Delsarte–Yudin bounds for 34 particles on a circle with the double-Gaussian potential exp(−r²) − 0.5 exp(−3r²)

N = 34 classical particles lie on the unit circle in ℝ², and r is the chord between two. The energy E sums exp(−r²) − 0.5 exp(−3r²) over all 561 pairs, and E₀ is its minimum. Particles may coincide.

Bounds are rounded outwards (lower ones down, upper ones up). Gaps and the slack on the trial come from the printed bounds.

Write exp(−r²) − 0.5 exp(−3r²) as f(t), with t = x·y = 1 − r²/2. For a pair at the angle θ put P_k(t) = cos kθ. By the addition theorem, each structure factor S_k = 1 + (1/17) Σ_pairs P_k(t) is a sum of squares. For h = Σ c_k P_k,
E = 578 c₀ − 17 h(1) + Σ_pairs (f − h) + 17 Σ_(k≥1) c_k S_k,
so E₀ ≥ 578 c₀ − 17 h(1) if h ≤ f and c₁, c₂, … ≥ 0. Numerically f = 0.225 + 0.278 P₁ + 0.0705 P₂ − 0.0172 P₃ − 0.0275 P₄ − 0.0171 P₅ − 0.00789 P₆ + … The negative P₃ term rules out h = f.

Linear programs find h, and interval arithmetic proves h ≤ f. The dual optimum (uncertified) gives a particle w partners at each contact point t, and its first negative S_k shows the least degree worth trying next.
degree | t (w) with w ≥ 0.01 | f(t) | lower bound | next S_k ≤ −0.002 (k ≤ 34) | seconds
1 | −0.03 (33) | 0.126 | 70.8 | S₂ = −32 | 0.08
2 | −1 (7.4), −0.112 (17.2), 1 (8.4) | 0.018, 0.108, 0.5 | 104.814 | S₅ = −7.2 | 0.04
5 | −0.976 (8.2), −0.064 (16.7), 1 (8.1) | 0.019, 0.118, 0.5 | 105.020 | S₆ = −4.2 | 0.05
6 | −1 (7.6), −0.721 (1.1), −0.026 (16.5), 1 (7.8) | 0.018, 0.032, 0.127, 0.5 | 105.136 | S₉ = −3.5 | 0.06
9 | −0.998 (8.1), −0.625 (0.57), −0.013 (16.6), 1 (7.7) | 0.018, 0.039, 0.131, 0.5 | 105.146 | S₁₀ = −1.8 | 0.06
12 | −1 (8.5), 0 (17), 1 (7.5) | 0.018, 0.134, 0.5 | 105.149 | – | 0.07

The best of 300 descents puts the particles on 4 sites, to within r = 0.02: 2 sites holding 9 and 2 sites holding 8. Pairs of sites lie at t = −0.998 (×2), −0.058 (×1), −0.001 (×2), 0.059 (×1). Its S_k start 0.015, 0.00026, 0.36, 34, 0.13, 0.0023. Its verified energy gives 105.149 ≤ E₀ ≤ 105.261. Random positions average 126.33, so the correlation energy (the amount that the upper bound saves) is 21.07. Relative to the correlation energy, the gap is 164% at degree 1, 2.1% at 2, 1.1% at 5, 0.59% at 6, 0.55% at 9 and 0.53% at 12.

A short certificate is exactly
h = 0.196598 + 0.23619 P₁ + 0.05999 P₂ + 0.00465 P₅ + 0.00256 P₆,
with h ≤ f proved on 13 subintervals. It has h(1) = 0.499988 against f(1) = 0.5, so E₀ ≥ 105.133. Its slack on the trial is 0.128. From unrounded values, the S_k supply 55.7% of that, including S₁ (47.5%) and S₅ (7.9%). The table shares out the rest, assigning the trial's pairs to the nearest local minimum of f − h.
t | P₁, P₂, P₅, P₆ | f | h | pairs | share of slack
−1 | −1, 1, −1, 1 | 0.018313 | 0.018308 | 144 | 3.6%
−0.72 | −0.72, 0.037, 0.769, −0.11 | 0.032048 | 0.032043 | 0 | 0%
−0.026 | −0.026, −0.999, −0.13, −0.988 | 0.127417 | 0.127416 | 289 | 39.5%
1 | 1, 1, 1, 1 | 0.500000 | 0.499988 | 128 | 1.2%

The same h gives E₀ ≥ 0.098299N² − 0.249994N for every N.
N | lower | trial's sites × occupancy | upper
32 | 92.6583 | 4×8 | 92.6726
33 | 98.797 | 1×9 + 3×8 | 98.904
34 | 105.133 | 2×9 + 2×8 | 105.261
35 | 111.666 | 3×9 + 1×8 | 111.767
36 | 118.3957 | 4×9 | 118.4138

Must particles come close? If all pairs have r ≥ r₀, h ≤ f is only needed there, and degree 34 gives E ≥ 105.201 for r₀ = 0.02 and E ≥ 105.471 for r₀ = 0.05. The last exceeds the upper bound, so every ground state has a pair with r < 0.05.